The 0–0 Franck–Condon factor for ⁹Be³¹P → ⁹Be³¹P⁺

In the photoionization of ⁹Be³¹P, each electronic state has a vibrational Hamiltonian H = −B d²/dρ² + V on ρ = r/rₑ > 0, where r is the bond length and z = 1 − 1/ρ. In cm⁻¹, for the reduced mass 6.981 u, without rotation or electron spin:

⁹Be³¹P (⁴Σ⁻): rₑ = 2.095 Å, B = 0.5502, V = 158300z² − 167000z³ − 484000z⁴ − 687000z⁵ + 5600000z⁶, fitted to CCSD(T)/def2-TZVPP energies from 1.77 to 2.63 Å.
⁹Be³¹P⁺ (³Σ⁻): rₑ = 2.059 Å, B = 0.5696, V = 157000z² − 198000z³ − 101000z⁴ + 259000z⁵ + 1500000z⁶, fitted to CCSD(T)/def2-TZVPP energies from 1.74 to 2.58 Å.

Outside those ranges each V is only made to keep a single well. These rounded numbers define the problem. Use energy bounds to enclose q, the squared overlap in r of the two exact ground states. All claims are about this model, not about experiment.

Bounds, including any figure marked "at least", are rounded outwards (lower ones down, upper ones up), with Eckart's ε − L and α rounded up, and β − L down. Percentages, ratios and ⟨V⟩ (as ε less the kinetic energy) come from the printed numbers, but ε − L for several functions does not.

If a trial state has energy ε, and L ≤ E₀ and ε < β ≤ E₁, then Eckart's inequality limits its angle α from the ground state: sin²α ≤ (ε − L)/(β − L), in radians. A better L is Temple's, ε − σ²/(β − ε), where σ² is the energy variance. Kratzer's potential D(z − η)² supplies a first L, and β, through its levels D(1 − η)²(1 − g/n²), with g = D/B and n = v + ½ + √(g + ¼).

For ⁹Be³¹P, V ≥ 91640(z − 0.00063)² − 0.09 (g = 166560) gives L = 223.8, and V ≥ 92000(z − 0.002)² − 1 gives β = 667.7. The state ρ^531.8 exp(−530ρ) has kinetic energy 0.5502·530²/1062.6 = 145.446 and ⟨V⟩ ≈ 147.550, so ε ≤ 292.996. Then sin²α ≤ 69.2/443.9, and α ≤ 0.406. Its energy variance is 148.8, so Temple's bound is L = 292.598, which gives sin²α ≤ 0.398/375.1 and α ≤ 0.0326. On a grid, uncertified, α = 0.0072.

For ⁹Be³¹P⁺, V ≥ 107760(z − 0.00043)² − 0.07 (g = 189190) gives L = 247.1, and V ≥ 108000(z − 0.001)² − 1 gives β = 737.9. The state ρ^523.94 exp(−522ρ) has kinetic energy 0.5696·522²/1046.88 = 148.257 and ⟨V⟩ ≈ 149.380, so ε ≤ 297.637. Then sin²α ≤ 50.6/490.8, and α ≤ 0.327. Its energy variance is 198.9, so Temple's bound is L = 297.184, which gives sin²α ≤ 0.453/440.7 and α ≤ 0.0321. On a grid, uncertified, α = 0.0081.

In r the trial states decay as exp(−252.98329r) and exp(−253.52113r), and peak at 2.1021 and 2.0667 Å. With I(n, k) = Γ(n)/kⁿ their overlap is

I(1056.74, 506.50442)/√(I(1064.6, 505.96658)·I(1048.88, 507.04226)) ≈ 0.96253 ≈ cos 0.27460.

Angles between states obey the triangle inequality, so with Temple's bounds the exact states are 0.27460 ± 0.0647 apart, and 0.889 ≤ q ≤ 0.957. The table's later rows mix in neighbouring powers of ρ, equally on both sides, and θ is the angle between the two trial states.

functions | L from | ε − L of ⁹Be³¹P | α of ⁹Be³¹P | ε − L of ⁹Be³¹P⁺ | α of ⁹Be³¹P⁺ | θ | q | width/0.926554 | time
1 | Kratzer | 69.2 | 0.406 | 50.6 | 0.327 | 0.2746 | [0.28, 1.00] | 78% | –
1 | Temple | 0.398 | 0.0326 | 0.453 | 0.0321 | 0.27460 | [0.889, 0.957] | 7.3% | 6 ms
3 | Temple | 0.395 | 0.0325 | 0.453 | 0.0321 | 0.27483 | [0.889, 0.957] | 7.3% | 10 ms
5 | Temple | 0.000554 | 0.00122 | 0.000489 | 0.00106 | 0.274505 | [0.9253, 0.9278] | 0.27% | 20 ms
7 | Temple | 7.60×10⁻⁵ | 0.000451 | 2.07×10⁻⁵ | 0.000217 | 0.2745052 | [0.92617, 0.92687] | 0.076% | 20 ms
9 | Temple | 4.04×10⁻⁷ | 3.29×10⁻⁵ | 4.09×10⁻⁷ | 3.05×10⁻⁵ | 0.27450518 | [0.926487, 0.926554] | 0.0072% | 30 ms

Three functions gain almost nothing over one. From 1 to 9 functions the sum of Temple's two gaps shrinks 1000000-fold, but that of the angles, which go as their square roots, only 1000-fold. In the last row ⁹Be³¹P contributes 52% of the total. Harmonic states exp(−a(r − rₑ)²/2), with a₁ = 122.212 and a₂ = 123.837 Å⁻² and centres 0.036 Å apart, would give q = [2√(a₁a₂)/(a₁ + a₂)]·exp(−0.036²a₁a₂/(a₁ + a₂)) ≈ 0.92336, too low by at least 0.0031. Since q > ½, no other level of ⁹Be³¹P⁺ can take a larger share than v = 0. The nine functions put the zero-point energies in [292.90793, 292.90794] and [297.52434, 297.52435], so it changes by an amount in [4.616400, 4.616420] cm⁻¹.

Gaps and ratios use the printed bounds unless stated. Intermediate decimals and uncertified values are each rounded from full precision.